Replacing the long-range repulsion in an acyclic C₉H₁₁ radical by a short-range lower bound

The molecule is C₉H₁₁, with the SMILES [CH2]C=C(C=C)C=CC=C. Its nine carbons, numbered in that order, have one π orbital each, and the eight bonds are 1–2–3–4–5, 6–7–8–9 and 3–6. The Hamiltonian is H = −t Σ hᵢⱼ + U Σ nᵢ↑nᵢ↓ + Σ Vᵢⱼ(nᵢ − 1)(nⱼ − 1), where hᵢⱼ = Σσ (c†ᵢσ cⱼσ + h.c.) hops along a bond. Here t = 2.4 eV and U = 11.13 eV. The geometry is idealized as flat, with bonds of 1.4 Å and 120° angles; 1–2–3–4, 6–3–4–5, 2–3–6–7, 3–6–7–8 and 6–7–8–9 are trans. The last sum has each pair of atoms once. At r Å apart, Vᵢⱼ is the Mataga–Nishimoto form U/(1 + Ur/14.4) rounded to 0.01 eV, which at the shortest distances gives 5.35 eV at 1.40 Å, 3.87 eV at 2.425 Å and 3.52 eV at 2.80 Å.

E₀ is the lowest energy of this finite Pariser–Parr–Pople model with nine π electrons. How much of the repulsion can a short-range model keep, while staying below it as an operator?

Bounds are rounded outwards (lower ones down, upper ones up), and the uniform repulsion W is rounded down. Errors come from the printed numbers.

Up to one-body terms the repulsion is ½Σᵢⱼ Vᵢⱼnᵢnⱼ, with Vᵢᵢ = U. Some of its rows are:
atom 1: 11.13, 5.35, 3.87, 2.88, 2.62, 3.52, 2.62, 2.27, 1.87
atom 2: 5.35, 11.13, 5.35, 3.87, 3.52, 3.87, 2.88, 2.34, 1.95
atom 3: 3.87, 5.35, 11.13, 5.35, 3.87, 5.35, 3.87, 2.88, 2.34
atom 4: 2.88, 3.87, 5.35, 11.13, 5.35, 3.87, 3.52, 2.62, 2.27
atom 5: 2.62, 3.52, 3.87, 5.35, 11.13, 2.88, 2.62, 2.09, 1.87
atom 6: 3.52, 3.87, 5.35, 3.87, 2.88, 11.13, 5.35, 3.87, 2.88
atom 7: 2.62, 2.88, 3.87, 3.52, 2.62, 5.35, 11.13, 5.35, 3.87
atom 8: 2.27, 2.34, 2.88, 2.62, 2.09, 3.87, 5.35, 11.13, 5.35

Put xᵢ = nᵢ − 1, so that Σxᵢ = 0; all eigenvalues below are on such neutral vectors. If V − W is positive semidefinite on them, dropping ½x·(V − W)x can only lower the energy. This is Onsager's argument, and it leaves the repulsion W and a one-body potential. The simpler model's ground state, tried in the full H, also gives an upper bound. A uniform on-site W can be as large as V's least eigenvalue, 4.633 eV, whose charge pattern is (0.18, −0.38, 0.64, −0.39, 0.17, −0.40, 0.26, −0.10, 0.03). With W = 4.63 eV, the dropped term's mean in H's numerical ground state is spread over V's eigenvectors as follows.

eigenvalue v | ⟨x²⟩ along it | ½(v − 4.63)⟨x²⟩
4.633 | 0.5248 | 0.001
5.117 | 0.4721 | 0.115
5.576 | 0.4520 | 0.214
5.726 | 0.4189 | 0.230
6.638 | 0.3082 | 0.309
8.844 | 0.1580 | 0.333
10.195 | 0.0756 | 0.210
14.266 | 0.0473 | 0.228

A small semidefinite program then chooses, for each of three ranges, a W that is positive semidefinite on neutral vectors and makes that mean nearly least, and V − W ⪰ 0 is checked exactly after rounding. The table has each entry where some W isn't 0.

atom or pair | V | W on-site | W up to one bond | W up to two bonds
1 | 11.13 | 6.95 | 7.17 | 8.46
2 | 11.13 | 3.69 | 6.45 | 7.95
3 | 11.13 | 4.54 | 5.88 | 7.16
4 | 11.13 | 4.03 | 6.48 | 6.36
5 | 11.13 | 6.82 | 7.72 | 6.54
6 | 11.13 | 4.36 | 5.72 | 5.89
7 | 11.13 | 5.25 | 5.81 | 7.46
8 | 11.13 | 4.45 | 6.42 | 9.07
9 | 11.13 | 6.64 | 7.60 | 9.94
1–2 | 5.35 | 0 | 1.22 | 2.64
2–3 | 5.35 | 0 | 0.74 | 1.95
3–4 | 5.35 | 0 | 0.68 | 1.39
3–6 | 5.35 | 0 | 0.61 | 1.03
4–5 | 5.35 | 0 | 1.49 | 0.92
6–7 | 5.35 | 0 | 0.52 | 1.04
7–8 | 5.35 | 0 | 0.60 | 2.71
8–9 | 5.35 | 0 | 1.41 | 3.80
1–3 | 3.87 | 0 | 0 | 0.84
2–4 | 3.87 | 0 | 0 | 0.16
2–6 | 3.87 | 0 | 0 | 0.40
3–5 | 3.87 | 0 | 0 | 0.49
3–7 | 3.87 | 0 | 0 | 0.19
4–6 | 3.87 | 0 | 0 | 0.10
6–8 | 3.87 | 0 | 0 | 0.37
7–9 | 3.87 | 0 | 0 | 1.82

Each interacting model's energy is certified by Barta's inequality in Lieb's cone of spin-reflection-positive states, in about 0.1 s. The best determinant found gives −13.168 eV, which is 1.850 eV above the last row's upper bound. Errors are measured from that bound, as shares of this correlation energy.

W | largest eigenvalue of V − W | dropped term's mean in H's state | Σ⟨nᵢ↑nᵢ↓⟩ in the simpler model | E₀ ≥ | E₀ ≤ | lower bound's error
none (Hartree) | 14.27 | 7.327 | 2.20 | −25.357 | −11.783 | 559%
uniform on-site | 9.64 | 1.640 | 1.46 | −16.891 | −14.728 | 101%
on-site | 9.10 | 1.130 | 1.37 | −16.305 | −14.825 | 70%
up to one bond | 6.02 | 0.468 | 1.29 | −15.520 | −14.980 | 27%
up to two bonds | 3.14 | 0.296 | 1.27 | −15.328 | −15.002 | 17%
all of V | 0.00 | 0.000 | 1.23 | −15.019 | −15.018 | –

Cutting V off in the fluctuations x, while keeping the one-body potential, isn't safe. Taking U alone or U and the bonds' Vᵢⱼ as W leaves least eigenvalues of −6.50 and −7.08 eV in V − W, and gives energies of about −10.204 and −15.013 eV, both above E₀.